Four bosons in a triple well, in one dimension

Four bosons (ħ = m = 1) move in the continuum on the whole line, in the potential v(x) = −6.5/cosh²(x + 2.5) − 6.5/cosh²(x) − 7/cosh²(x − 2.5). They have the Gaussian repulsion w(r) = 0.5 exp(−4r²). E is the lowest level, and E′ the second level.

Bounds, including those on v, orbital energies and Onsager's cost, are rounded outwards (lower ones down, upper ones up). Gaps come from the printed numbers.

Cutting the line at ±6 with Neumann conditions can only lower E, and v ≥ −0.026 outside. With one, two, three or four particles out there, their repulsion dropped and the rest bounded as below, the energy is at least −16.628 − 0.026 = −16.654, −11.189 − 2 × 0.026 = −11.241, −5.657 − 3 × 0.026 = −5.735 or −4 × 0.026 = −0.104. So a lower bound for |x| < 6 holds on the whole line, up to −16.654.

Inside the cuts, orbitals 1 to 3 have energies of at least −5.657, −5.451, −5.183. Dropping w gives E ≥ −4 × 5.657 = −22.628.

Onsager: w is positive definite, so the four particles with countercharges 0.2, 0.9 and 1.2 at −2.5, 0 and 2.5 have energy ≥ 0, self-terms included. In place of their repulsion, v gains 0.2w(|x + 2.5|) + 0.9w(|x|) + 1.2w(|x − 2.5|), at a cost of ½(4 + 0.2² + 0.9² + 1.2²)w(0) + 1.26w(2.5) + 0.24w(5) ≤ 1.573. The new levels inside the cuts give E ≥ −4 × 5.331 − 1.573 = −22.897, worse than dropping w.

A preliminary trial state gives E ≤ −21.96. Bazley's inequality w ≥ P[P(w + c)⁻¹P]⁻¹P − c holds for any projection P and shift c > 0. If P keeps the orbital products with energy under the cutoff −21.96 + 6c, all others stay at or above −21.96, and a finite matrix gives the bound. Projected singly, the pairs in the orbitals (1,1,1,1), even or odd under exchange, would trade means for harmonic means:
pair | number | ⟨w⟩ | 1/⟨1/(w + 0.2)⟩ − 0.2
(1,1) even | 6 | 0.187 | 0.106
First order is about −22.628 + 6 × 0.187 ≈ −21.506. The cutoff −20.76 keeps 14 states and gives −22.122. The best trial state's main configurations in the first eight orbitals have these uncertified weights.
orbitals | energy | in that matrix's lowest state | in the best trial state
(1,1,1,2) | −3 × 5.657 − 5.451 = −22.422 | 0.5088 | 0.5336
(1,1,1,1) | −4 × 5.657 = −22.628 | 0.4426 | 0.3016
(1,1,2,2) | −2 × 5.657 − 2 × 5.451 = −22.216 | 0.0177 | 0.0557
(1,1,2,3) | −2 × 5.657 − 5.451 − 5.183 = −21.948 | 0.0086 | 0.0399
(1,1,1,3) | −3 × 5.657 − 5.183 = −22.154 | 0.0051 | 0.0358
(1,2,2,2) | −5.657 − 3 × 5.451 = −22.010 | 0.0159 | 0.0271
(1,1,3,3) | −2 × 5.657 − 2 × 5.183 = −21.680 | 0.0009 | 0.0033
all others | – | 0.0004 | 0.0030

Rayleigh–Ritz with walls at ±6 gives upper bounds, and gaps are relative to w's effect, 0.659.
c | cutoff | Neumann states | lower | upper | gap | time
0.2 | −20.76 | 14 | −22.13 | −21.95 | 27% | 30 ms
0.5 | −18.96 | 35 | −22.043 | −21.959 | 13% | 40 ms
1 | −15.96 | 112 | −21.995 | −21.966 | 4.4% | 50 ms
2 | −9.96 | 627 | −21.9748 | −21.9687 | 0.93% | 0.20 s
At the fixed cutoff −15.96, c = 0.05 gives −22.157, c = 0.5 gives −22.016, c = 1 gives −21.995 and c = 1.1 gives only the omitted states' −15.96 − 6 × 1.1 = −22.56. Altogether −21.9748 ≤ E ≤ −21.9687.

The same method encloses the other states.
state | bound without w (inside the cuts) | main orbitals and weight | lower | upper | minus E
second level | −22.422 | (1,1,1,3), 39% | −21.7926 | −21.7872 | [0.1761, 0.1876]
third level | −22.216 | (1,1,2,2), 31% | −21.5948 | −21.5887 | [0.3739, 0.3861]

Other repulsions give:
w | E | E′ − E
0.05 exp(−4r²) | [−22.52400, −22.52383] | [0.19325, 0.19359]
0.125 exp(−4r²) | [−22.39721, −22.39645] | [0.20643, 0.20809]
0.25 exp(−4r²) | [−22.2319, −22.2296] | [0.2225, 0.2271]
0.75 exp(−4r²) | [−21.7860, −21.7767] | [0.1797, 0.2020]